Bose–Bose mixture on the two-sublattice square lattice at filling 1/2 + 1/2

Each site of the infinite two-sublattice square lattice (A and B sites alternate as on a chessboard) holds any number of bosons a and b, with n = n_a + n_b. An A site (1/2 of all) has 4 neighbours, and a B site has 4 neighbours.
H = −Σ_⟨ij⟩ K_ij + Σ u_i, with K_ij = a_i†a_j + b_i†b_j + h.c. and u = 2n_a(n_a − 1) + 4n_b(n_b − 1) + 2n_a n_b, to which B sites add (3/2)n.
Bound e, the lowest energy per site at mean density ⟨n_a⟩ = 1/2 and ⟨n_b⟩ = 1/2.

Bounds and percentage ranges are rounded outwards (lower ends down, upper ends up). Gaps and other percentages come from the printed numbers.

Anderson's bound writes H as a sum of overlapping cluster Hamiltonians h, each at least its lowest level. A chemical potential handles the density: replacing u by v = u + n_a shifts e by 0.5. Each h conserves N = Σ n, so small N can be diagonalized (levels at or near the minimum are rounded down, to certified floors). For the tail of large N, h is bounded by a sum of one-site floors, since ±K_ij ≤ n_i + n_j, and minimizing over the composition gives u ≥ (7/4)n² − 2n_a − 4n_b before the shift on B. Of the coefficients of n_a and n_b, the lower is used for n.
A bond, from A to B, has h = −K₁₂ + ¼v₁ + ¼v₂. On |0, ab⟩, |b, a⟩, |a, b⟩, |ab, 0⟩ it is [3/2, −1, −1, 0; −1, 5/8, 0, −1; −1, 0, 5/8, −1; 0, −1, −1, 3/4]. For N = 0…7 the lowest levels, with their (N_a, N_b), are 0, −0.83 (0, 1), −1.1677 (1, 1), −1.05 (2, 1), −0.593 (2, 2), 0.253 (3, 2), 1.585 (4, 2), 3.405 (5, 2). For whole n the floor is 0.4375n² − 2n ≥ 2n − 9.0625 on A and 0.4375n² − 1.625n ≥ 2n − 7.5 on B, so h ≥ 2N − 16.5625, which is at least −0.5625 from N = 8 on. So e ≥ −0.5 + 2 × (−1.1677) ≥ −2.836.

Trial states bound e from above. The best Gutzwiller product of one-site states that was found has probabilities P(0), P(1), … ≈ 0.213, 0.495, 0.248, 0.041, 0.003, <0.001, … with |⟨a⟩| = 0.72 and |⟨b⟩| = 0.69 on A, and 0.338, 0.475, 0.165, 0.021, 0.001, <0.001, … with |⟨a⟩| = 0.65 and |⟨b⟩| = 0.63 on B. From its unrounded amplitudes, on-site energy 1.6494 and hopping −3.591 give e ≤ −1.941. Products of clusters of 2 sites, holding 1/4 of the bonds, give −1.956.

In the table, a cluster's bonds first have equal weights within a class, each with its share of its ends. Then each u, n_a, n_b and bond gets its own weight. The chemical potential is optimized for every entry. Sectors up to the listed N are certified one by one, on symmetric states, which hold the lowest level by Perron–Frobenius. Gaps from the reweighted bounds to −1.956 are relative to T = 3.59, the size of the hopping energy in the cluster product.
clusters | sites | N ≤ | states in the largest sector | e ≥ (equal) | e ≥ (reweighted) | gap | seconds
bonds | 2 | 18 | 100 | −2.836 | −2.836 | 25% | 1
pairs of adjacent bonds | 3, 3 | 13 | 512 | −2.443 | −2.418 | 13% | 6
4-rings | 4 | 16 | 7125 | −2.366 | −2.366 | 11% | 9

At the optimum the 4-site cluster has N = 4. Thus −2.366 ≤ e ≤ −1.956, and the Gutzwiller bound is too high by 0.41% to 12% of T.

With the hopping scaled by s, using reweighted pairs of adjacent bonds:
s | e ≥ | Gutzwiller e ≤
1/4 | 0.225 | 0.435
1/2 | −0.589 | −0.250
3/4 | −1.484 | −1.064
5/4 | −3.372 | −2.853
3/2 | −4.339 | −3.787
2 | −6.295 | −5.693
As e is concave in s, the true hopping energy at s = 1 is at least (−6.295 + 1.956)/1 = −4.339 and at most (−1.956 − 0.225)/0.75 = −2.908.